The Ge–H spin correlation in GeH₃⁺ from density matrices under an energy cap

GeH₃⁺ is trigonal planar, in the yz plane with one bond along z. It has Ge–H = 1.53 Å. Ĥ is the Coulomb Hamiltonian of 6 electrons (28 more are frozen) in 7 orbitals: 5a₁′² 4e′⁴ of Hartree–Fock (RHF) in cc-pVDZ, and the 4 virtual combinations closest to the STO-3G space. Its rounded integrals define a finite-basis problem, not the continuum one. Energies are in mEh, with totals counted from E(RHF) = −2076.761 Eh. The Fock levels are 5a₁′ −987 (64% on Ge), 4e′ −751 (55% on H), 3a₂″ −181 (100% on Ge), 6a₁′ 22 (65% on H) and 5e′ 203 (56% on Ge). Percentages are uncertified weights of orbitals on sets of like atoms and, below, of vectors in excitations i → a of the RHF determinant (only the largest are listed).

ψ is the lowest of 152 ¹A₁ states (in C₂v), and A is the Ge–H spin correlation, the scalar product of the valence spins on the two atoms, averaged over the 3 such bonds. Operators are projected on these states. Atomic orbitals are the valence STO-3G functions, projected on the active orbitals and Löwdin-orthogonalized. Enclose ⟨A⟩ in ψ by semidefinite programs over the 245 elements of the one- and two-electron density matrices, given the electron number N, the spin S and an upper bound U on the energy. Bounds are rounded outwards. Widths are taken from the printed bounds; other table entries, intermediate steps and diagnostics use unrounded values.

On the ¹A₁ states, verified factorizations give A₋ = −1.25 ≤ A ≤ A₊ = 0. Every state has ⟨O†O⟩ ≥ 0 for O ~ aa (D), a†a† (Q) and a†a (G), and ⟨O†O + OO†⟩ ≥ 0 for aaa (T1) and a†aa (T2). For O ~ a†a that keep its spin and spatial symmetry, the eigenstate ψ also obeys 7 Brillouin equations ⟨[Ĥ, O]⟩ = 0 (B) and, being the lowest, stability, ⟨[O†, [Ĥ, O]]⟩ ≥ 0 (St). So ⟨A⟩ lies between the extremes of A over all density matrices that pass these tests and have ⟨Ĥ⟩ ≤ U; no gap is needed. With U = −47.46, from full CI, verified dual solutions give these intervals, whose widths are in units of 0.0690, the distance from RHF's −0.3609 to the uncertified true −0.4299:
conditions | largest block | seconds | energy ≥ | ⟨A⟩ | width
D and occupations ≤ 2 | 14 | 0.25 | −1122 | [−1.45, 0.74] | 32
DQ | 14 | 0.43 | −108 | [−0.74, −0.10] | 9.3
DQG | 21 | 0.62 | −60 | [−0.53, −0.36] | 2.5
DQG + B | 21 | 0.61 | −60 | [−0.53, −0.36] | 2.5
DQG + T1 + T2 | 124 | 12 | −47.61 | [−0.440, −0.421] | 0.28
DQG + T1 + T2 + B | 124 | 12 | −47.61 | [−0.439, −0.421] | 0.26

B removes under 3% of the DQG width. It cannot raise the energy bound, since the relaxed set is closed under orbital rotations. T1 and T2 take the distance from that bound to U from 12.54 to 0.15, for which a square-root law predicts a width of 0.17×√(0.15/12.54) ≈ 0.019; it is 0.019. Keeping occupations between 0 and 2, DQG + B gives [−0.59, −0.34] without D, [−0.54, −0.35] without Q and [−0.74, −0.10] without G.

On states of this N and S, with the squares O†O sorted by O's spin, the DQG certificates read, with rounded multipliers, A + 0.53 ⪰ 0.00367(U − Ĥ) + squares, whose mean in ψ includes 40% from triplet G, 28% from singlet G and 22% from singlet D; and −0.36 − A ⪰ 0.00343(U − Ĥ) + squares, whose mean in ψ includes 26% from singlet G, 25% from triplet G and 24% from singlet D. DQG's extreme one-electron density matrices (uncertified) differ most in:
element | at the minimum | in ψ | at the maximum
5a₁′–6a₁′ | −0.017 | 0.016 | 0.081
4e′–5e′ | −0.010 | 0.008 | 0.040
5e′ (one orbital) | 0.049 | 0.019 | 0.019
5a₁′ | 1.952 | 1.979 | 1.974
The minimum has |⟨[Ĥ, O]⟩| = 48 for the rotation of 5a₁′ into 6a₁′, and a violated doublet T2 condition, led by a†(5a₁′) a(4e′) a(4e′). The maximum has |⟨[Ĥ, O]⟩| = 50 for the rotation of 5a₁′ into 6a₁′, and a violated doublet T2 condition, led by a†(4e′) a(5a₁′) a(6a₁′).

Looser caps give these intervals, beside the extremes over genuine states under the same cap:
cap U | all ¹A₁ states (uncertified) | DQG | DQG + B | DQG + B + St
none | – | [A₋, A₊] | [A₋, A₊] | [A₋, A₊]
0 (RHF) | [−0.61, −0.28] | [−0.64, −0.25] | [−0.64, −0.26] | [−0.64, −0.26]
−45.8 (CISD) | [−0.461, −0.400] | [−0.54, −0.35] | [−0.54, −0.35] | [−0.54, −0.35]
−47.46 (full CI) | [−0.4323, −0.4275] | [−0.53, −0.36] | [−0.53, −0.36] | [−0.53, −0.36]

The RHF value, −0.3609, is first excluded by DQG + T1 + T2, and DQG + T1 + T2 + B proves that correlation in this space lowers ⟨A⟩ by 0.060 to 0.079. ⟨A⟩ is negative, as DQ is the first to prove.